When does a Dirac level dive? Critical couplings of the softened Coulomb field r/(r² + 0.0004)

In the continuum in three dimensions (ħ = c = 1, unit mass), the radial Dirac equations are G′ + κG/r = (1 + E − V)F and F′ − κF/r = (1 − E + V)G. Here V = −ζf, with f = r/(r² + 0.0004). For κ = −1, 1 and −2, bound the ζ at which the lowest level reaches the lower continuum, E = −1. Errors are relative to that ζ.

Bounds are rounded outwards (lower ones down, upper ones up). Errors come from the printed numbers.

At E = −1, eliminating F leaves the form ∫[(G′ + κG/r)²/(ζf) + (2 − ζf)G²] dr, which is positive until the level dives. Completing the square with any y(r) gives ζ ≥ inf L, where L = (2 + y′ − 2κy/r)/((1 + y²)f). Setting the form to zero for a trial G, with averages in G², gives ζ ≤ (1 + √(1 + PK))/P, with P = ⟨f⟩ and K = ⟨(G′/G + κ/r)²/f⟩. From a simple start, and with coefficients from convex optimization, each step adds the term that does best and can be rounded and proved in interval arithmetic, with near ties going to the shorter formula. A few of the others, picked by rank, are compared with it, using unrounded and uncertified optima. The tables give L at a few radii, the lower bound's error, and the time to round and prove it. Errors are measured from the middle of a validated node count's interval.

Take κ = −1.
1. With y = 0.9, L = (2 + 1.8/r)/(1.81f) ≥ 1.14, tightest at r ≈ 0.091.
2. Adding ln(1 + 50r) removes 91% of the error. That gain would be 95% as large with 1/(0.1 + r) and 50% with e^(−20r). The constant drops out. With y = 0.457 ln(1 + 50r), y′ + 2y/r = 0.914(ln(1 + 50r)/r + 25/(1 + 50r)) and L ≥ 1.371, tightest at r ≈ 0.057 and 0.38.
3. Adding r e^(−50r) removes 36% of the error. That gain would be 40% as large with r/(0.0004 + r²) and under 1% with e^(−5r). With y = 0.4516 ln(1 + 50r) − 6r e^(−50r), y′ + 2y/r = 0.9032(ln(1 + 50r)/r + 25/(1 + 50r)) + 6(50r − 3)e^(−50r) and L ≥ 1.379, tightest at r ≈ 0.040 and 0.34.
A node count gives 1.3932 < ζ < 1.3933.
step | L(0.02) | L(0.055) | L(0.13) | L(0.33) | L(1) | error | time
1 | 2.03 | 1.19 | 1.17 | 1.36 | 2.10 | 18% | 20 ms
2 | 1.640 | 1.371 | 1.384 | 1.372 | 1.429 | 1.6% | 30 ms
3 | 1.499 | 1.386 | 1.388 | 1.380 | 1.444 | 1.0% | 60 ms
G = r e^(−8.5r) has P ≈ 7.60468 and K = ⟨8.5²/f⟩ = 12.99565, so ζ ≤ 1.446 (3.8%). G = r² e^(−13r^(1/3)) has P ≈ 7.07799 and K = ⟨(1/r − 13/(3r^(2/3)))²/f⟩ ≈ 11.2284, so ζ ≤ 1.409 (1.1%).

Take κ = 1.
1. With y = −0.9, L = (2 + 1.8/r)/(1.81f) ≥ 1.14, tightest at r ≈ 0.091.
2. Adding 1/√r removes 84% of the error. That gain would be 92% as large with r/(0.02 + r). With y = 0.4 − 0.405/√r, y′ − 2y/r = −0.8/r + 1.0125/r^(3/2) and L ≥ 1.483, tightest at r ≈ 0.047 and 0.28.
3. Adding r/√(0.01 + r²) removes 48% of the error. That gain would be 95% as large with r e^(−5r). With y = 2 − 0.658/√r − 1.14r/√(0.01 + r²), y′ − 2y/r = −4/r + 1.645/r^(3/2) + 11.4(1 + 200r²)/(1 + 100r²)^(3/2) and L ≥ 1.515, tightest at r ≈ 0.077 and 0.46.
A node count gives 1.5493 < ζ < 1.5494.
step | L(0.02) | L(0.047) | L(0.11) | L(0.26) | L(0.8) | error | time
1 | 2.03 | 1.24 | 1.15 | 1.29 | 1.88 | 26% | 20 ms
2 | 1.810 | 1.484 | 1.526 | 1.485 | 1.928 | 4.3% | 60 ms
3 | 1.705 | 1.518 | 1.524 | 1.552 | 1.656 | 2.2% | 0.1 s
G = r² e^(−12r) has P ≈ 5.80656 and K = ⟨(3/r − 12)²/f⟩ = 13.0368, so ζ ≤ 1.69 (9.1%). G = r³ e^(−16r^(1/3)) has P ≈ 4.61599 and K = ⟨(4/r − 16/(3r^(2/3)))²/f⟩ ≈ 8.18657, so ζ ≤ 1.566 (1.1%).

Take κ = −2.
1. With y = 0.9, L = (2 + 3.6/r)/(1.81f) ≥ 2.18, tightest at r ≈ 0.11.
2. Adding ln(1 + 50r) removes 90% of the error. That gain would be 98% as large with 1/(0.1 + r). With y = 0.13 + 0.389 ln(1 + 50r), y′ + 4y/r = 0.52/r + 1.556 ln(1 + 50r)/r + 19.45/(1 + 50r) and L ≥ 2.361, tightest at r ≈ 0.077 and 0.46.
3. Adding r e^(−50r) removes 74% of the error. That gain would be 95% as large with r/(0.01 + r²). With y = 0.135 + 0.3805 ln(1 + 50r) − 10.6r e^(−50r), y′ + 4y/r = 0.54/r + 0.761(2 ln(1 + 50r)/r + 25/(1 + 50r)) + (530r − 53)e^(−50r) and L ≥ 2.376, tightest at r ≈ 0.049, 0.13 and 0.36.
A node count gives 2.38117 < ζ < 2.38118.
step | L(0.03) | L(0.073) | L(0.15) | L(0.32) | L(0.8) | error | time
1 | 2.92 | 2.22 | 2.19 | 2.35 | 2.87 | 8.4% | 10 ms
2 | 2.615 | 2.363 | 2.374 | 2.366 | 2.381 | 0.85% | 70 ms
3 | 2.4371 | 2.3793 | 2.3764 | 2.3764 | 2.4050 | 0.22% | 0.2 s
G = r² e^(−15r) has P ≈ 7.14286 and K = ⟨15²/f⟩ = 38.175, so ζ ≤ 2.457 (3.2%). G = r³ e^(−18r^(1/3)) has P ≈ 6.38053 and K = ⟨(1/r − 6/r^(2/3))²/f⟩ ≈ 31.5834, so ζ ≤ 2.3871 (0.25%).

The local and trial bounds alone prove that κ = −1 dives before κ = 1, and prove that κ = 1 dives before κ = −2. With ζ = Z/137, they put the critical charge for κ = −1 between 188.9 and 193.1.